Choosing moments to bound the energy of a C₁₄H₁₄ hydrocarbon with one hexagon in the Hubbard model

The molecule is C₁₄H₁₄, with the SMILES C=CC(C=C)=CC1=CC(=C)C=CC1=C. Its 14 carbons, numbered in that order, have one π orbital each, and the 14 bonds are 1–2–3–4–5, 6–7–8–9–10, 11–12–13–14, 3–6, 7–13 and 9–11. The Hamiltonian is H = −t Σ hᵢⱼ + U Σ nᵢ↑nᵢ↓, where hᵢⱼ = Σσ (c†ᵢσ cⱼσ + h.c.) hops along a bond. Here t = 1 and U = 3, so energies are in units of t.

E₀ is the lowest energy of this finite lattice model with 14 π electrons. Which of 10 families of constraints raise a lower bound on it most?

Bounds are rounded outwards (lower ones down, upper ones up). Unless stated otherwise, gaps and percentages come from the printed numbers.

The Hückel levels are ±2.299, ±1.932, ±1.503, ±1.181, ±1, ±0.518 and ±0.245, so 14 free electrons close a shell below a gap of 0.490, at a total of −17.36. With the interaction, the best determinant found, which breaks spin symmetry with |n↑ − n↓| up to 0.82, gives E₀ ≤ −8.1488, and a matrix-product state of bond dimension 200 gives E₀ ≤ −9.5282. Their difference, 1.3794, serves as the correlation energy.

A ground state makes the matrix ⟨A†B⟩ positive semidefinite for A, B in any list of operators, and has ⟨A†(Σnᵢ − 14)⟩ = 0, so the least ⟨H⟩ under these conditions is a lower bound. The first list has 1, cᵢσ, nᵢ, nᵢ↑nᵢ↓, cᵢ↑cᵢ↓, the spins Sᵢ and their adjoints. Averaging over spin rotations, particle–hole conjugation and the symmetry (1↔5, 2↔4) leaves 325 unknown moments, and the bound is −17.3553, which up to rounding is no better than dropping the interaction. No state has the optimal moments found. They make atom 9 empty, single and double with probabilities p₀ = 0.000, p₁ = 1.000 and p₂ = 0.000, for which Cauchy–Schwarz limits √(⟨h₈₉⟩² + ⟨h₉,₁₀⟩² + ⟨h₉,₁₁⟩²) to √(8p₁)(√p₀ + √p₂) = 0.00, yet they have √(0.967² + 1.485² + 0.886²) = 1.98.

At atom 3 the equations of motion are
  [c₃↑, H] = −c₂↑ − c₄↑ − c₆↑ + 3n₃↓c₃↑,
  [n₃↓c₃↑, H] = 3n₃↓c₃↑ − (n₃↓c₂↑ − S⁻₃c₂↓ + c†₂↓c₃↑c₃↓) − (n₃↓c₄↑ − S⁻₃c₄↓ + c†₄↓c₃↑c₃↓) − (n₃↓c₆↑ − S⁻₃c₆↓ + c†₆↓c₃↑c₃↓).
They suggest some of these 10 candidates, each taken together with adjoints, spin-rotated images and i ↔ j:
- Hubbard operators: nᵢ↓cᵢ↑ on the 14 atoms
- bond hops: c†ᵢσ cⱼσ′ on the 14 bonds
- spin-dressed electrons: Sᶻᵢcⱼ↑ + S⁻ᵢcⱼ↓ on the 14 bonds
- charge-dressed electrons: nᵢcⱼ↑ on the 14 bonds
- spin-3/2 operators: S⁺ᵢcⱼ↓ on the 14 bonds
- exchange operators: Sᵢ·Sⱼ on the 14 bonds
- distant spin dressings: Sᶻᵢcₖ↑ + S⁻ᵢcₖ↓ on the 18 pairs i, k two bonds apart
- distant pairs: cᵢσ cₖσ′ on the 18 pairs i, k two bonds apart
- two-site density matrices: ρ ⪰ 0 on the 14 bonds
- three-site density matrices: ρ ⪰ 0 on the 18 connected triples

Each round tries every candidate left. The table gives the share of the remaining gap that it closes, and the best is kept. A row ends when its family is kept. We stop after six rounds. Figures for sets whose bounds aren't printed use unrounded values.

candidate | round 1 | round 2 | round 3 | round 4 | round 5 | round 6
Hubbard operators | 87%
bond hops | 83% | 3% | 14% | 3% | 3% | 3%
spin-dressed electrons | 0% | 54%
charge-dressed electrons | 62% | 18% | 8% | 6%
spin-3/2 operators | 0% | 0% | 22% | 0.1% | 0.1% | 0.2%
exchange operators | 0% | 0% | 0% | 0% | 0% | 0%
distant spin dressings | 0% | 33% | 47%
distant pairs | 0% | 0% | 11% | 0% | 0% | 0%
two-site density matrices | 39% | 0% | 0% | <0.1% | 1% | 0%
three-site density matrices | 73% | 21% | 29% | 3% | 8%

round | added | moments | largest block | seconds for the kept set | E₀ ≥ | gap/correlation energy
1 | Hubbard operators | 424 | 24 | 0.2 | −10.5395 | 73%
2 | spin-dressed electrons | 793 | 48 | 0.6 | −9.9896 | 33%
3 | distant spin dressings | 1648 | 79 | 3.2 | −9.7728 | 18%
4 | charge-dressed electrons | 2475 | 103 | 10 | −9.7572 | 17%
5 | three-site density matrices | 2820 | 103 | 19 | −9.7379 | 15%
6 | bond hops | 3125 | 103 | 21 | −9.7307 | 15%

The spin-dressed electrons work together with the Hubbard operators: they raise the bound by under 0.001 in round 1, but by 0.5499 in round 2. Once the Hubbard operators are in, the gain from bond hops falls from 6.517 to 0.027. Leaving one family out of the final set multiplies its gap by 1.99 (Hubbard operators), 1.97 (spin-dressed electrons), 1.43 (distant spin dressings), 1.10 (charge-dressed electrons), 1.10 (three-site density matrices) and 1.04 (bond hops).

Here are some uncertified moments of the optima found, beside the symmetry-averaged trial state's. Spin correlations are left out where the energy needn't fix them yet.

moment | round 1 | round 2 | round 6 | trial state
⟨n₁↑n₁↓⟩ | 0.082 | 0.092 | 0.098 | 0.102
⟨n₂↑n₂↓⟩ | 0.119 | 0.126 | 0.127 | 0.129
⟨n₃↑n₃↓⟩ | 0.128 | 0.140 | 0.146 | 0.151
⟨n₆↑n₆↓⟩ | 0.099 | 0.118 | 0.126 | 0.132
⟨n₇↑n₇↓⟩ | 0.132 | 0.144 | 0.151 | 0.156
⟨n₈↑n₈↓⟩ | 0.099 | 0.116 | 0.126 | 0.134
⟨n₉↑n₉↓⟩ | 0.142 | 0.148 | 0.152 | 0.156
⟨h₁₂⟩ | 1.394 | 1.418 | 1.433 | 1.470
⟨h₂₃⟩ | 0.908 | 0.844 | 0.807 | 0.757
⟨h₃₆⟩ | 1.050 | 1.135 | 1.187 | 1.245
⟨h₆₇⟩ | 0.998 | 0.948 | 0.918 | 0.834
⟨h₇₈⟩ | 1.076 | 1.125 | 1.165 | 1.222
⟨h₇,₁₃⟩ | 0.823 | 0.800 | 0.791 | 0.772
⟨h₈₉⟩ | 0.973 | 0.950 | 0.942 | 0.879
⟨S₁·S₂⟩ | – | −0.492 | −0.485 | −0.500
⟨S₂·S₃⟩ | – | −0.215 | −0.156 | −0.128
⟨S₃·S₆⟩ | – | −0.346 | −0.335 | −0.343
⟨S₆·S₇⟩ | – | −0.251 | −0.201 | −0.152
⟨S₇·S₈⟩ | – | −0.330 | −0.303 | −0.322
⟨S₇·S₁₃⟩ | – | −0.198 | −0.127 | −0.122

With the multipliers checked in interval arithmetic, the families kept give −9.7307 ≤ E₀ ≤ −9.5282. For other values of U, here is the bracket with the first list and Hubbard operators, and the share of it that one more family closes.

U | 1 | 2 | 4 | 8 | 16
E₀ ≤ | −14.161 | −11.570 | −7.953 | −4.548 | −2.369
E₀ ≥ | −14.395 | −12.219 | −9.211 | −5.939 | −3.327
bond hops | 0% | 1% | 3% | 3% | 2%
spin-dressed electrons | 52% | 55% | 54% | 56% | 59%
charge-dressed electrons | 20% | 19% | 19% | 20% | 17%
spin-3/2 operators | 0% | 0% | 0% | 0% | 0%
exchange operators | 0% | 0% | 0% | 0% | 0%
distant spin dressings | 42% | 38% | 30% | 21% | 11%
distant pairs | 0% | 0% | 0% | 0% | 0%
two-site density matrices | 0% | 0% | 0% | 0% | 0%
three-site density matrices | 9% | 16% | 24% | 35% | 43%